Bounds on the magnetization of the Kondo lattice model on the distorted diamond chain at n = 1

Spin-½ electrons move on an infinite one-dimensional lattice with sites A, B and C in each cell. Each site i also has a localized spin ½, labelled i′. Each cell's bonds, with the far end's cell offset in brackets, are of two types:
  α (strong sides): A–B, C–A(1), with t = 1
  β (weak sides): A–C, B–A(1), with t = 0.7
Coordination numbers are 4 for A, and 2 for B and C.

  H = −Σ_bonds t T_ij + Σ_sites J_K S_i·S_i′,

with T_ij = Σ_σ (c†_iσ c_jσ + h.c.) and S_i the spin at i. Here J_K = 3. There is n = 1 electron per site. Let m be twice the total Sᶻ per site, and e(m) the lowest energy per site at that m. How large can m be in a ground state, with and without a field term −b m?

Bounds are rounded outwards (lower ones down, upper ones up), the lines' intercepts down and trial values Φ up; a tiny safety margin can shift even round values. Percentages come from the printed numbers, and the percentage of saturation is rounded up.

Lower bounds come from Anderson's argument. In a symmetry-averaged state equivalent terms have equal means, so one cell of H − 2bSᶻ has the same mean as any cluster operator h with the same total coefficient for each type of term. That mean is at least the lowest level of h over all particle numbers. The equivalent sites are B ~ C. The coefficients are optimized on the sites A0 B0 A1, and then on A0 B0 C0 A1, in 0.5 s a point. Sites are named by position, so B1 is site B of cell 1. Upper bounds are from matrix-product states of bond dimension up to 56. The gap between the two is given relative to the energy 0.224 that the lowest trial state gains over uncorrelated sites, filled at random so as to minimize just the on-site terms. These have energy −2.250.

At m = 1/3, with sites numbered from 1 as listed, the coefficients on three sites, at b = 0.68, round to
  h = −2 T_12 − 1.4 T_23 + 2.08 S_1·S_1′ + 0.92 S_3·S_3′ + 6 S_2·S_2′ − 1.06 Sᶻ_1 − 0.3 Sᶻ_3 − 0.98 Sᶻ_1′ − 0.38 Sᶻ_3′ − 2.72 Sᶻ_2 − 2.72 Sᶻ_2′.
With 0, 1, 2, … electrons the lowest levels are about −2.04, −6.35, −7.52, −7.999, −7.52, −6.35, −2.04. The proved minimum gives e ≥ [−7.9990 + 0.68]/3 ≥ −2.440. A separate certificate, not shown, has less rounded coefficients, and its own minimum over all particle numbers gives −2.439.

At m = 5/3, the coefficients on three sites, at b = 3.23, round to
  h = −2 T_12 − 1.4 T_23 + 1.63 S_1·S_1′ + 1.37 S_3·S_3′ + 6 S_2·S_2′ − 3.74 Sᶻ_1 − 2.72 Sᶻ_3 − 3.5 Sᶻ_1′ − 2.96 Sᶻ_3′ − 12.92 Sᶻ_2 − 12.92 Sᶻ_2′.
The levels are about −9.69, −15.88, −17.07, −17.130, −17.07, −15.88, −9.69. The proved minimum gives e ≥ [−17.1301 + 3.23 × 5]/3 ≥ −0.327. A separate certificate with less rounded coefficients gives −0.326.

The table's other lower bounds, including all those on 4 sites, come from separate certificates that are not shown. Unless stated otherwise, what follows uses the better lower bound in each row. Full polarization is m = 2. Each certificate holds at every m, as a line of slope b below e(m).
m | lower bound, 3 sites | lower bound, 4 sites | upper bound | gap | the better bound's line
0 | −2.625 | −2.555 | −2.474 | 36% | −2.555
1/3 | −2.439 | −2.314 | −2.185 | 58% | −2.564 + 0.75m
2/3 | −2.209 | −1.983 | −1.843 | 63% | −2.77 + 1.18m
1 | −1.838 | −1.573 | −1.375 | 88% | −3.016 + 1.443m
4/3 | −1.322 | −1.057 | −0.907 | 67% | −3.135 + 1.558m
5/3 | −0.326 | −0.322 | −0.241 | 36% | −5.681 + 3.215m
The fully polarized state is a single product state, with e(2) = 0.75 exactly.

Without a field, no line may lie above a trial energy at the ground state's m. Here the state with m = 0 reaches −2.474, so m ≤ (−2.474 + 2.564)/0.75 ≤ 0.12. That is 6% of saturation at most. By convexity and spin reversal e(0) is the minimum, so full polarization costs at least 0.750 + 2.474 = 3.224 and at most 0.750 + 2.555 = 3.305 per site. To beat the state with m = 5/3, saturation needs b ≥ (0.750 + 0.241)/(1/3) ≥ 2.973.

In a field, m minimizes e − bm. A line a + sm and a trial value Φ of e − bm then require a + (s − b)m ≤ Φ.
  At b = 0.6 the state with m = 0 reaches −2.474, so m ≤ (−2.474 + 2.770)/(1.18 − 0.6) ≤ 0.52.
  At b = 1.3 the state with m = 2/3 reaches −2.709, so m ≥ (−2.709 + 2.564)/(0.75 − 1.3) ≥ 0.26 and m ≤ (−2.709 + 5.681)/(3.215 − 1.3) ≤ 1.56.
  At b = 1.9 the state with m = 4/3 reaches −3.440, so m ≥ (−3.440 + 2.770)/(1.18 − 1.9) ≥ 0.93 and m ≤ (−3.440 + 5.681)/(3.215 − 1.9) ≤ 1.71.
  At b = 2.6 the state with m = 5/3 reaches −4.574, so m ≥ (−4.574 + 3.135)/(1.558 − 2.6) ≥ 1.38 and m ≤ (−4.574 + 5.681)/(3.215 − 2.6) ≤ 1.80.

Convexity also brackets the field that holds a given m between chords:
  m = 1/3: b ≥ (−2.314 + 2.474)/(1/3) ≥ 0.48 and b ≤ (−0.907 + 2.314) ≤ 1.41
  m = 2/3: b ≥ (−1.983 + 2.474)/(2/3) ≥ 0.73 and b ≤ (−0.907 + 1.983)/(2/3) ≤ 1.62
  m = 1: b ≥ (−1.573 + 2.185)/(2/3) ≥ 0.91 and b ≤ (−0.907 + 1.573)/(1/3) ≤ 2.00
  m = 4/3: b ≥ (−1.057 + 1.843)/(2/3) ≥ 1.17 and b ≤ (−0.241 + 1.057)/(1/3) ≤ 2.45
  m = 5/3: b ≥ (−0.322 + 0.907)/(1/3) ≥ 1.75 and b ≤ (0.750 + 0.322)/(1/3) ≤ 3.22